Exactly solvable pieces for the mixed-spin (2, 1/2) Heisenberg model on a partly triangle-decorated Shastry–Sutherland lattice, J = (1, 1, 1)

Spins 2 (A sites) and 1/2 (B sites) sit on the infinite Shastry–Sutherland lattice with an extra site joined to both ends of each bond of one kind. Its 2D cell has six sites (A1 to A4, B1, B2), and A2(0,1) is A2 shifted by (0,1) cells. Each cell's 14 bonds form three symmetry classes:
class 1, J₁ = 1: A1–A2, A1–A2(0,1), A1–A3, A1–A3(−1,0), A2–A4, A2–A4(−1,0), A3–A4, A3–A4(0,1) (original bonds, making a connected net)
class 2, J₂ = 1: A1–A4(−1,1), A2–A3 (original bonds, making dimers)
class 3, J₃ = 1: A1–B2, A2–B1, A3–B1, A4–B2(1,−1) (making three-site paths)
H = Σ J Sᵢ·Sⱼ counts each bond once, with ħ = 1. Bound the ground-state energy per site, e.

Decimal bounds are rounded outwards (lower ones down, upper ones up). Gaps and percentages come from the printed numbers.

Let cₖ be the mean of ⟨S·S⟩ over class k. The classes have 4/3, 1/3 and 2/3 bonds per site, so e = (4/3)c₁ + (1/3)c₂ + (2/3)c₃. An operator inequality on a small piece, averaged over its symmetry copies, constrains c₁, c₂ and c₃ in any state. Minimizing e under such constraints gives a lower bound. A piece's sites are numbered as listed, and a sum of spins shares its letter with its quantum number.

Single bonds allow −6 ≤ c₁, c₂ ≤ 4 for spins 2 and 2 and −3/2 ≤ c₃ ≤ 1 for spins 1/2 and 2, so e ≥ −11, with the optimum c = (−6, −6, −3/2).

Stars.
(a) On the two-arm star {B1, A2, A3}, K = S₂+S₃ and T = S₁+K give S₁·K = (1/2)T(T+1) − (1/2)K(K+1) − 3/8, with minimum −5/2 at (K, T) = (4, 7/2) (next −2 at (3, 5/2), then −3/2 at (2, 3/2)). Its two bonds of class 3 give 2c₃ ≥ −5/2, which the last optimum's −3 violates.
(b) On the six-arm star {A1, B2, A2, A3, A2(0,1), A3(−1,0), A4(−1,1)}, K = S₂+…+S₇ and T = S₁+K give S₁·K = (1/2)T(T+1) − (1/2)K(K+1) − 3, with minimum −23 at (K, T) = (21/2, 17/2) (next −21 at (19/2, 15/2), then −19 at (17/2, 13/2)). Its bonds 1–3, 1–4, 1–5, 1–6 (class 1), 1–7 (class 2) and 1–2 (class 3) give 4c₁ + c₂ + c₃ ≥ −23, which the last optimum's −63/2 violates.
By (a) and (b), e = (1/6)(2c₃) + (1/3)(4c₁ + c₂ + c₃) ≥ −5/12 − 23/3 = −97/12, now at c = (−71/16, −4, −5/4).

Simplices.
(c) On the triangle {A1, A2, A3}, T = S₁+S₂+S₃ gives S₁·S₂ + S₁·S₃ + S₂·S₃ = (1/2)T(T+1) − 9, with minimum −9 at T = 0 (next −8 at 1, then −6 at 2). Its bonds 1–2, 1–3 (class 1) and 2–3 (class 2) give 2c₁ + c₂ ≥ −9, which the last optimum's −103/8 violates.
The new optimum also rests on a piece of an earlier kind.
(d) On the five-arm star {A1, B2, A2, A3, A2(0,1), A3(−1,0)}, K = S₂+…+S₆ and T = S₁+K give S₁·K = (1/2)T(T+1) − (1/2)K(K+1) − 3, with minimum −19 at (K, T) = (17/2, 13/2) (next −17 at (15/2, 11/2), then −15 at (13/2, 9/2)). Its bonds 1–3, 1–4, 1–5, 1–6 (class 1) and 1–2 (class 3) give 4c₁ + c₃ ≥ −19, which the last optimum's −19 just meets.
By (a), (d) and (c), e = (1/4)(2c₃) + (1/6)(4c₁ + c₃) + (1/3)(2c₁ + c₂) ≥ −5/8 − 19/6 − 3 = −163/24, now at c = (−71/16, −1/8, −5/4).

Complete multipartite pieces.
(e) On the braced square {A1, A4(−1,1), B2, A2(0,1)}, K = S₃+S₄ and T = S₁+S₂+K give S₁·S₂ + S₁·K + S₂·K = (1/2)T(T+1) − (1/2)K(K+1) − 6, with minimum −10 at (K, T) = (5/2, 1/2) (next −17/2 at (5/2, 3/2), then −15/2 at (3/2, 1/2)). Its bonds 1–4, 2–4 (class 1), 1–2 (class 2) and 1–3, 2–3 (class 3) give 2c₁ + c₂ + 2c₃ ≥ −10, which the last optimum's −23/2 violates.
The new optimum also rests on a piece of an earlier kind.
(f) On the four-arm star {A1, A2, A3, A2(0,1), A3(−1,0)}, K = S₂+S₃+S₄+S₅ and T = S₁+K give S₁·K = (1/2)T(T+1) − (1/2)K(K+1) − 3, with minimum −18 at (K, T) = (8, 6) (next −16 at (7, 5), then −14 at (6, 4)). Its four bonds of class 1 give 4c₁ ≥ −18, which the last optimum's −71/4 satisfies.
By (f) and (e), e = (1/6)(4c₁) + (1/3)(2c₁ + c₂ + 2c₃) ≥ −3 − 10/3 = −19/3, now at c = (−9/2, 0, −1/2).

Pieces with weighted inner bonds.
(g) On the triangle {B1, A2, A3}, K = S₂+S₃ and T = S₁+K give 8S₁·K + S₂·S₃ = 4T(T+1) − (7/2)K(K+1) − 9, with minimum −16 at (K, T) = (3, 5/2) and (4, 7/2) (next −15 at (2, 3/2), then −13 at (1, 1/2)). Its bonds 2–3 (class 2) and 1–2, 1–3 (class 3), counted with their weights, give c₂ + 16c₃ ≥ −16, which the last optimum's −8 satisfies.
(h) On the 6-site piece {A1, B2, A2(0,1), A3(−1,0), A2, A3}, K = S₅+S₆, L = S₂+S₃+S₄+K and T = S₁+L give 2S₁·L + S₅·S₆ = T(T+1) − L(L+1) + (1/2)K(K+1) − 12, with minimum −34 at (K, L, T) = (3, 15/2, 11/2) and (4, 17/2, 13/2) (next −33 at (2, 13/2, 9/2)). Its bonds 1–3, 1–4, 1–5, 1–6 (class 1), 5–6 (class 2) and 1–2 (class 3), counted with their weights, give 8c₁ + c₂ + 2c₃ ≥ −34, which the last optimum's −37 violates.
(i) On the 7-site piece {A1, A2, A3, A4(−1,1), B2, A2(0,1), A3(−1,0)}, K = S₂+S₃, L = S₅+S₆+S₇, M = S₄+L, N = K+M and T = S₁+N give 14S₁·N + 8S₄·L + 7S₂·S₃ = 7T(T+1) − 7N(N+1) + 4M(M+1) − 4L(L+1) + (7/2)K(K+1) − 108, with minimum −270 at (K, L, M, N, T) = (3, 9/2, 5/2, 11/2, 7/2), (3, 9/2, 7/2, 13/2, 9/2), (4, 9/2, 5/2, 13/2, 9/2) and (4, 9/2, 7/2, 15/2, 11/2) (next −263 at (2, 9/2, 5/2, 9/2, 5/2) and (2, 9/2, 7/2, 11/2, 7/2)). Its bonds 1–2, 1–3, 1–6, 1–7, 4–6, 4–7 (class 1), 1–4, 2–3 (class 2) and 1–5, 4–5 (class 3), counted with their weights, give 72c₁ + 21c₂ + 22c₃ ≥ −270, which the last optimum's −335 violates.
By (g), (h) and (i), e = (5/282)(c₂ + 16c₃) + (31/564)(8c₁ + c₂ + 2c₃) + (7/564)(72c₁ + 21c₂ + 22c₃) ≥ −40/141 − 527/282 − 315/94 = −776/141, now at c = (−411/94, 160/47, −57/47).

Trial states give upper bounds.
Put A2, A3 and B2 down and A1, A4 and B1 up in every cell. Then 8 of 8, 0 of 2 and 4 of 4 bonds are antiparallel, so c = (−4, 4, −1) and e ≤ −14/3 < −4.6666.
On each antiparallel bond, with i up and j down, now apply exp(−2iθ SˣᵢSʸⱼ), and write s = sin θ, u = cos θ. These gates commute, and a partner of spin S shortens a site's mean spin by u^(2S). Summing 2S over a site's partners gives m = 17 (A1, A2, A3, A4) and 8 (B1, B2). With g = uᵐ⁻¹, a gated bond's ⟨S·S⟩ is multiplied by gᵢgⱼ + s(gᵢ + gⱼ), and any other's by u^(2S) for each partner that its ends don't share:
  c₁ = −4u³² − 8su¹⁶
  c₂ = 4u¹⁶
  c₃ = −u²³ − su⁷ − su¹⁶
At s = 0.07, c ≈ (−4.2361, 3.8459, −1.0812) and e ≤ −5.0869.

Each row keeps the pieces above it, except in the last column. Gaps run from the exact fractions above to the −5.0869 of the gated state, relative to its magnitude.
pieces added | inequalities kept for these pieces (the strongest for each left side) | e ≥ | gap | e ≥ from these and single bonds
single bonds | 6 | −11.0000 | 116% | −11.0000
stars | 14 | −8.0834 | 59% | −8.0834
simplices | 2 | −6.7917 | 34% | −8.0000
complete multipartite pieces | 4 | −6.3334 | 25% | −6.6667
pieces with weighted inner bonds | 241 | −5.5036 | 8.2% | −5.5036
The last column also rests on:
  4c₁ ≥ −20, from equal weights on the square {A1, A4, A2, A3} (opposite corners first)
  for simplices, e = (2/3)c₁ + (2/3)c₃ + (1/3)(2c₁ + c₂) ≥ −4 − 1 − 3 = −8
  for complete multipartite pieces, e = (1/6)(4c₁) + (1/3)(2c₁ + c₂ + 2c₃) ≥ −10/3 − 10/3 = −20/3
Of the inequalities kept in all rows together, 251 aren't printed above, as no bound in the table needs them.

So −5.5036 ≤ e ≤ −5.0869. The gated state leaves slack 2.5467 in (g), 1.7947 in (h) and 21.9783 in (i). Multiplied by 5/282, 31/564 and 7/564, that is 11%, 24% and 65% of the gap of 0.4167. With e ≤ −5.0869, single bonds and the lettered inequalities force −4.500 ≤ c₁ ≤ −2.789; c₂ ≥ −2.402; −1.250 ≤ c₃ ≤ 0.177.

Varying J₂ alone also uses:
  c₂ + 12c₃ ≥ −12, from weights 6 (1–2, 1–3) and 1 (2–3) on the triangle {B1, A2, A3}
  16c₁ + 11c₂ + 8c₃ ≥ −77, from weights 11 (1–2) and 4 (1–3, 1–4, 1–5, 2–3, 2–4, 2–5) on the 5-site piece {A1, A4(−1,1), B2, A2(0,1), A3(−1,0)}
  24c₁ + 11c₂ + 12c₃ ≥ −99, from weights 11 (1–2) and 6 (1–3, 1–4, 1–5, 2–3, 2–4, 2–5) on the 5-site piece {A1, A4(−1,1), B2, A2(0,1), A3(−1,0)}
  44c₁ + 15c₂ + 13c₃ ≥ −165, from weights 9 (1–2, 1–3, 1–4, 1–5, 1–6, 1–7), 6 (2–3) and 4 (4–5, 4–6, 4–7) on the 7-site piece {A1, A2, A3, A4(−1,1), B2, A2(0,1), A3(−1,0)}
The bound is then a broken line:
J₂ | optimal c | e ≥
0 to 9/16 | (−71/16, 4, −5/4) | −27/4 + (4/3)J₂
9/16 to 175/144 | (−411/94, 160/47, −57/47) | −312/47 + (160/141)J₂
175/144 to 133/108 | (−31/9, 0, −1) | −142/27
133/108 to 63/44 | (−807/238, −24/119, −117/119) | −88/17 − (8/119)J₂
63/44 to 11/6 | (−1237/424, −90/53, −91/106) | −473/106 − (30/53)J₂
11/6 to 2 | (−27/11, −3, −13/22) | −11/3 − J₂